Building a superpotential for the Yukawa (Debye–Hückel) potential, one function at a time

In the continuum in three dimensions, H = −½∇² + V(r) in atomic units, with V(r) = −e^(−0.1r)/r. Bound the lowest level E with ℓ = 0 and with ℓ = 1 by factorizing H. Errors are relative to the binding energy.

Bounds are rounded outwards (lower ones down, upper ones up). Errors come from the printed numbers, unless stated otherwise; those marked "under" are worst cases, rounded up.

For ℓ = 0 and any φ(r), let A = d/dr − 1/r + φ. On reduced radial functions H = ½A†A + L, where L = V + ½(φ′ + 2φ/r − φ²), so E ≥ inf L (Barta), as A†A ≥ 0. If the solution of Au = 0 has a finite norm and energy, it gives the upper bound ⟨L⟩. Maximizing inf L is a convex problem. Of 27 candidate terms, each step adds the one that does best and can be rounded and proved in interval arithmetic, with near ties going to the shorter formula. A few of the others, picked by rank, are compared with it, using unrounded and uncertified optima. The tables give each step's bounds, L at a few radii, and the time to round and prove the lower bound. Errors are measured from the middle of the node count's interval.

1. Alone, 1/(5 + r) leaves an error of 20%. Using a constant instead would make it 1.1 times as large, and using e^(−0.2r) instead would make it 1.2 times as large. With φ = 6/(5 + r), L = −e^(−0.1r)/r + 6/(r(5 + r)) − 21/(5 + r)² ≥ −0.49, tightest at r ≈ 0.93. Here u = r (5 + r)⁻⁶.
2. Adding r/(25 + r²) removes 95% of the error. That gain would be 99.6% as large with r e^(−0.2r), 90% with e^(−0.5r) and under 1% with 1/r. With φ = 5.1/(5 + r) + 3.8r/(25 + r²), L = −e^(−0.1r)/r + 5.1/(r(5 + r)) + 5.7/(25 + r²) − 15.555/(5 + r)² − 19.38r/((5 + r)(25 + r²)) − 11.02r²/(25 + r²)² ≥ −0.4111, tightest at r ≈ 0.59 and 2.6. Here u = r (25 + r²)^(−1.9) (5 + r)^(−5.1).
3. Adding a constant removes 89% of the error. That gain would be 69% as large with r/(1 + r²), 54% with 1/(1 + r) and under 1% with 1/r. With φ = 0.5/(5 + r) + 0.252r/(25 + r²) + 0.9027, L = 0.9027/r − 0.407433645 − e^(−0.1r)/r + 0.5/(r(5 + r)) − 0.45135/(5 + r) + 0.378/(25 + r²) − 0.2274804r/(25 + r²) − 0.375/(5 + r)² − 0.126r/((5 + r)(25 + r²)) − 0.283752r²/(25 + r²)² ≥ −0.40751, tightest at r ≈ 0.70 and 3.2.
4. Adding r/√(1 + r²) removes 88% of the error. That gain would be 97% as large with r e^(−0.2r). With φ = 0.515/(5 + r) + 0.226r/(25 + r²) + 0.89737 + 0.004973r/√(1 + r²), φ′ = −0.515/(5 + r)² − 0.226(5 + r)(r − 5)/(25 + r²)² + 0.004973/(1 + r²)^(3/2) and L ≥ −0.407113, tightest at r ≈ 0.37, 0.99, 2.3 and ∞.
5. Adding r e^(−0.04r²) removes 62% of the error. That gain would be 41% as large with e^(−0.2r). With φ = 0.516/(5 + r) + 0.347r/(25 + r²) + 0.89714 + 0.00503r/√(1 + r²) − 0.004777r e^(−0.04r²), φ′ = −0.516/(5 + r)² − 0.347(5 + r)(r − 5)/(25 + r²)² + 0.00503/(1 + r²)^(3/2) + 0.00019108(2r² − 25)e^(−0.04r²) and L ≥ −0.407079, tightest at r ≈ 0.34, 1.1, 2.5 and 7.4.

A validated node count gives −0.407058031 < E < −0.407058030.
step | lower | error | upper | error | L(0.2) | L(0.67) | L(1.3) | L(2.4) | L(5) | time
1 | −0.49 | 20% | −0.393 | 3.5% | 0.092 | −0.470 | −0.472 | −0.373 | −0.211 | 8 ms
2 | −0.4111 | 0.99% | −0.406966 | 0.023% | −0.3752 | −0.4108 | −0.4071 | −0.4108 | −0.3649 | 20 ms
3 | −0.40751 | 0.11% | −0.40705787 | 0.000039% | −0.40176 | −0.40750 | −0.40711 | −0.40727 | −0.40637 | 50 ms
4 | −0.407113 | 0.014% | −0.40705791 | 0.000030% | −0.406918 | −0.407100 | −0.407102 | −0.407110 | −0.40522 | 0.1 s
5 | −0.407079 | 0.0052% | −0.4070580293 | under 5×10⁻⁷% | −0.406934 | −0.407058 | −0.407073 | −0.407078 | −0.406865 | 0.2 s

Refitting without one term multiplies the final unrounded error by 660 (1/(5 + r)), 6.0 (r/(25 + r²)), 46 (a constant), 22 (r/√(1 + r²)) and 2.7 (r e^(−0.04r²)). At step 5 the dual optimum (uncertified), the lowest-energy distribution that these terms can't rule out, puts probabilities 0.1230, 0.5364, 0.3354 and 0.0052 at r ≈ 0.3332, 1.095, 2.518 and 7.449. Its ⟨r⟩ ≈ 1.51 and ⟨V⟩ ≈ −0.900 compare with the true 1.51 and −0.900.

For ℓ = 1, L = V + ½(φ′ + 4φ/r − φ²).

1. Alone, 1/(20 + r) leaves an error of 14%. Using e^(−0.05r) instead would make it 1.3 times as large, and using 1/√r instead would make it 4.9 times as large. With φ = 11.4/(20 + r), L = −e^(−0.1r)/r + 22.8/(r(20 + r)) − 70.68/(20 + r)² ≥ −0.0529, tightest at r ≈ 4.1. Here u = r² (20 + r)^(−11.4).
2. Adding r e^(−0.05r) removes 98% of the error. That gain would be 99% as large with e^(−0.1r). With φ = 10.013/(20 + r) + 0.01573r e^(−0.05r), L = 0.039325e^(−0.05r) − 0.00039325r e^(−0.05r) − e^(−0.1r)/r − 0.00012371645r²e^(−0.1r) + 20.026/(r(20 + r)) − 0.15750449r e^(−0.05r)/(20 + r) − 55.1365845/(20 + r)² ≥ −0.04665, tightest at r ≈ 1.9 and 6.1. Here u = r² (20 + r)^(−10.013) exp(6.292e^(−0.05r) + 0.3146r e^(−0.05r)).
3. Adding a constant removes 60% of the error. That gain would be 99% as large with r e^(−0.01r²). With φ = 7/(20 + r) + 0.00785r e^(−0.05r) + 0.1517, L = 0.3034/r − 0.011506445 + 0.019625e^(−0.05r) − 0.001387095r e^(−0.05r) − e^(−0.1r)/r − 0.00003081125r²e^(−0.1r) + 14/(r(20 + r)) − 1.0619/(20 + r) − 0.05495r e^(−0.05r)/(20 + r) − 28/(20 + r)² ≥ −0.046581, tightest at r ≈ 3.1 and 8.3.

A validated node count gives −0.046534391 < E < −0.046534390.
step | lower | error | upper | error | L(1) | L(3) | L(5.1) | L(8.1) | L(10) | time
1 | −0.0529 | 14% | −0.04599 | 1.2% | 0.0206 | −0.0501 | −0.0518 | −0.0443 | −0.0393 | 9 ms
2 | −0.04665 | 0.25% | −0.0465313 | 0.0066% | −0.04646 | −0.04661 | −0.04663 | −0.04655 | −0.04623 | 30 ms
3 | −0.046581 | 0.10% | −0.04653420 | 0.00041% | −0.04550 | −0.046578 | −0.046552 | −0.046581 | −0.046549 | 40 ms

At step 3 the dual optimum (uncertified), the lowest-energy distribution that these terms can't rule out, puts probabilities 0.50 and 0.50 at r ≈ 2.97 and 8.13. Its ⟨r⟩ ≈ 5.55 and ⟨V⟩ ≈ −0.152 compare with the true 5.52 and −0.152.

These factorizations alone put the excitation energy between 0.360477 and 0.360545.